Is there a complete gap above band 6 of a body-centred cubic lattice with space group I4̄3d?

An atom in the infinite continuum has H = −∇² + V with

V = 6 (cos 2x sin y cos z + cyclic).

Lengths are in units of a/2π and energies of (2πħ/a)²/2m, for a cube of side a. Reciprocal vectors G = (h, j, l) have integer entries with h + j + l even, and |G|² = h² + j² + l². Bound Δ = min E₇(k) − max E₆(k), over the whole Brillouin zone of the primitive cell. “+ cyclic” adds the two images, under x → y → z → x, of all the terms before it in its sum.

Bounds are rounded outwards (lower ones down, upper ones up), and squared distances are rounded up. Percentages and bounds on Δ come from the printed numbers, unless marked “before rounding” or “by slope”.

Term by term V ≥ −(6×3) = −18, and subdividing the cell proves V ≥ v = −8.49. Treated as separate oscillators (uncertified), the wells give Δ ≈ 0.62.

well at (in units of π) | per primitive cell | V | curvatures κ | quanta √(2κ) | lowest level
(0, 1/2, 3/4) | 6 | −8.49 | 8.49, 21.2, 21.2 | 4.12, 6.51, 6.51 | 0.08
(0.38, 0.38, 0.38) | 8 | −4.50 | 1.50, 1.50, 24.0 | 1.73, 1.73, 6.93 | 0.70

Symmetry and time reversal leave 1/48 of the zone, a tetrahedron with corners Γ = (0, 0, 0), N = (1/2, 1/2, 0), P = (1/2, 1/2, 1/2) and H = (1, 0, 0), where |k|² ≤ 1. Plane waves up to a cutoff give upper bounds. On the rest H(k) ≥ d(G) = (|G| − |k|max)² − 8.49. If every d exceeds 1.3, subtracting Σ V|G⟩⟨G|V/(d − 1.3) over them (Schur) gives a lower matrix, whose levels below 1.3 are lower bounds at every k. Where a coarse search puts the edges, the two matrices give:

G² up to | waves | least d | E₆ at P | E₇ at Γ
4 | 19 | (√6 − 1.00)² − 8.49 ≈ −6.4 | ≤ 0.99, no lower bound | ≤ 0.66, no lower bound
10 | 79 | (√12 − 1.00)² − 8.49 ≈ −2.4 | ≤ −0.43, no lower bound | ≤ 0.66, no lower bound
16 | 141 | (√18 − 1.00)² − 8.49 ≈ 2.0 | [−2.82, −0.74] | [−2.62, 0.23]
26 | 321 | (√30 − 1.00)² − 8.49 ≈ 11.6 | [−0.932, −0.902] | [0.157, 0.170]
34 | 429 | (√36 − 1.00)² − 8.49 ≈ 16.5 | [−0.9185, −0.9114] | [0.1631, 0.1661]

With 429 waves, the symmetry points and corners show that Δ ≤ 0.17 + 0.92 = 1.09:

k | levels for V = 0 | lower bands, roughly | E₆ | E₇
Γ | 0, 2 (×12) | −2.0, −1.3, −1.3, −1.3, −1.0 | [−0.96, −0.95] | [0.16, 0.17]
N | 1/2 (×2), 3/2 (×4), 5/2 (×4) | −1.7, −1.7, −1.3, −1.3, −1.0 | [−1.02, −1.00] | [0.53, 0.54]
P | 3/4 (×4), 11/4 (×12) | −1.5, −1.5, −1.5, −1.5, −0.9 | [−0.92, −0.91] | [0.65, 0.66]
H | 1 (×6), 3 (×8) | −1.4, −1.4, −1.4, −1.4, −1.4 | [−1.39, −1.37] | [1.15, 1.16]

In between, use that H(k) − |k|² is affine in k. Cut the domain into eight cells and freeze the six lowest states of each centre. Their top Ritz value is at least E₆ and convex in k, so the corners prove E₆ ≤ −0.75:

corners (worst 6 cells) | top Ritz value there
(1/2, 1/4, 1/4), N, P, (3/4, 1/4, 1/4) | −0.94, −0.89, −0.75, −0.97
(1/4, 1/4, 1/4), N, P, (1/2, 1/4, 1/4) | −0.89, −0.89, −0.77, −0.93
Γ, (1/4, 1/4, 0), (1/4, 1/4, 1/4), (1/2, 0, 0) | −0.81, −0.93, −0.90, −0.83
(1/2, 0, 0), N, (3/4, 1/4, 1/4), (3/4, 1/4, 0) | −0.90, −0.84, −1.00, −1.09
(1/2, 0, 0), N, (1/2, 1/4, 1/4), (3/4, 1/4, 1/4) | −0.89, −0.85, −0.94, −0.99
(1/4, 1/4, 0), N, (1/4, 1/4, 1/4), (1/2, 0, 0) | −0.93, −0.89, −0.87, −0.85

For E₇, cut the domain afresh, and in each cell add to the lower matrix a large multiple of the projector on the centre's six lowest states. That has rank six, so the least eigenvalue μ is still at most E₇. For any point c, μ − |k − c|² is concave in k, so its least value at the corners bounds the whole cell. With rounded entries this gives E₇ ≥ 0.14:

corners (worst 6 cells) | μ there | c | squared distance to c | least difference
Γ, (1/8, 1/8, 0), (1/8, 1/8, 1/8), (1/8, 0, 0) | 0.15, 0.18, 0.19, 0.17 | (0.01, 0.01, 0.01) | 0.01, 0.03, 0.04, 0.02 | 0.14
(1/8, 0, 0), (1/8, 1/8, 0), (1/8, 1/8, 1/8), (1/4, 0, 0) | 0.17, 0.18, 0.19, 0.21 | (0.12, 0.02, 0.02) | 0.01, 0.02, 0.03, 0.02 | 0.16
(1/8, 1/8, 0), (1/4, 1/4, 0), (1/8, 1/8, 1/8), (1/4, 0, 0) | 0.18, 0.26, 0.19, 0.20 | (0.15, 0.1, 0.02) | 0.01, 0.04, 0.02, 0.03 | 0.17
(1/8, 1/8, 1/8), (1/4, 1/4, 0), (1/4, 1/4, 1/4), (1/4, 0, 0) | 0.19, 0.26, 0.30, 0.20 | (0.17, 0.08, 0.08) | 0.01, 0.05, 0.07, 0.02 | 0.18
(1/4, 0, 0), (1/4, 1/4, 0), (1/4, 1/4, 1/4), (1/2, 0, 0) | 0.21, 0.25, 0.28, 0.36 | (0.25, 0.05, 0.05) | 0.01, 0.05, 0.08, 0.07 | 0.20
(1/4, 1/4, 0), N, (1/4, 1/4, 1/4), (1/2, 0, 0) | 0.26, 0.48, 0.28, 0.35 | (0.29, 0.21, 0.08) | 0.01, 0.14, 0.04, 0.10 | 0.24

Conversely, E₆ ≥ −0.9185 at P and E₇ ≤ 0.1661 at Γ, so Δ ≤ 1.0846. The slack is the distance to that, as a share of its size. Now bisect the worst cell repeatedly, each half keeping its parent's bound if that is better. Here the corner values and distances aren't rounded. For comparison, the last column uses only that √(E + 8.49) has slope at most 1 in k, with at least as many cells.

cells | max E₆ ≤ | min E₇ ≥ | Δ ≥ | slack | time | Δ ≥, by slope
1 + 1 | −0.49 | −0.06 | 0.43 | 60% | 1.1 s | −5.13
8 + 8 | −0.75 | 0.15 | 0.90 | 17% | 9.0 s | −2.07
40 + 40 | −0.902 | 0.163 | 1.065 | 1.8% | 39 s | −0.75
200 + 40 | −0.9114 | 0.1631 | 1.0745 | 0.93% | 67 s | 0.10

So 1.0745 ≤ Δ ≤ 1.0846, and the gap is complete. Before rounding, the cutoff's uncertainty in the two levels behind the upper bound makes up nearly all of this interval. Discarding the cells whose bounds rule them out puts the minimum within 0.13 of Γ, up to symmetry. The oscillator estimate is about 0.57 to 0.58 times the gap.

The same proof at other depths gives:

V scaled by | max E₆ | min E₇ | Δ
0.25 | [2.08, 2.10] | [1.83, 1.84] | [−0.27, −0.24]
0.5 | [1.21, 1.23] | [1.41, 1.42] | [0.18, 0.21]
0.75 | [0.20, 0.21] | [0.83, 0.84] | [0.62, 0.64]
1 | [−0.9185, −0.9114] | [0.1631, 0.1661] | [1.0745, 1.0846]

The gap opens between 0.25 and 0.5 times this depth.